Counting the bound states of a Hulthén potential with exponential terms

A particle in three dimensions has H = −∇² + V with V = −2/(e^r − 1) − e^(−r) (ħ²/2m = 1). How many levels E₀ < E₁ < … lie below the continuum among s states? Also enclose the highest of them.

Bounds are rounded outwards (lower ones down, upper ones up). Gaps and percentages come from the rounded numbers as printed.

All levels below are those among s states. On u = rψ, with u(0) = 0, H acts as −u″ + Vu. Put z = 1 − e^(−r) ∈ (0, 1), so that z′ = 1 − z and V = −2/z + 1 + z. The continuum starts at 0, which is also the min–max value of any level that doesn't exist.

The Hulthén potential V₀ = −3/z has levels eₙ = −(3 + (n + 1)²)²/(2n + 2)² while (n + 1)² < 3, and a continuum from −3. Since
  z(V − V₀ − 3) = 1 − 2z + z² = (1 − z)² ≥ 0
min–max gives E₁ ≥ −3 + 3 = 0. So there is at most one level among s states.

The state u = z e^(−ar) has ⟨zⁿ⁺¹⟩/⟨zⁿ⟩ = (n + 3)/(2a + n + 3), and kinetic energy a(a + 1). So ⟨H⟩ = a(a + 1) − 2(a + 1) + 1 + 3/(2a + 3), which has a minimum near a = 0.661, and a = 2/3 gives E₀ ≤ 10/9 − 10/3 + 1 + 9/13 = −62/117 < −0.5299. That is below 0, so the count among s states is exactly one.

For real W(r), integrating ‖u′ + Wu‖² by parts gives H = A†A + U, with A = d/dr + W and U = V + W′ − W² (it is enough to treat u that vanish near r = 0). As A†A ≥ 0, E₀ ≥ inf U, and a number lies under U if the difference can be written with no negative term. With W = a/z + b, U = −(a² + a)/z² + (−2ab + a − 2)/z + 1 − b² + z, and inf U is largest near a = −1.00 and b = 1.68. For W = 5/3 − 1/z,
  W′ = 1/z² − 1/z and W² = 1/z² − 10/(3z) + 25/9
  U = 1/(3z) − 16/9 + z
  z(U + 5/8) = 1/3 − 83z/72 + z² = (z − 83/144)² + 23/20736 ≥ 0
so E₀ ≥ −5/8 = −0.625.

So −0.6250 ≤ E₀ ≤ −0.5299, a gap of 18% of its binding energy. Numerically (uncertified) E₀ ≈ −0.53201. On the same scale the lower bound misses it by 17%, and the upper by 0.40%.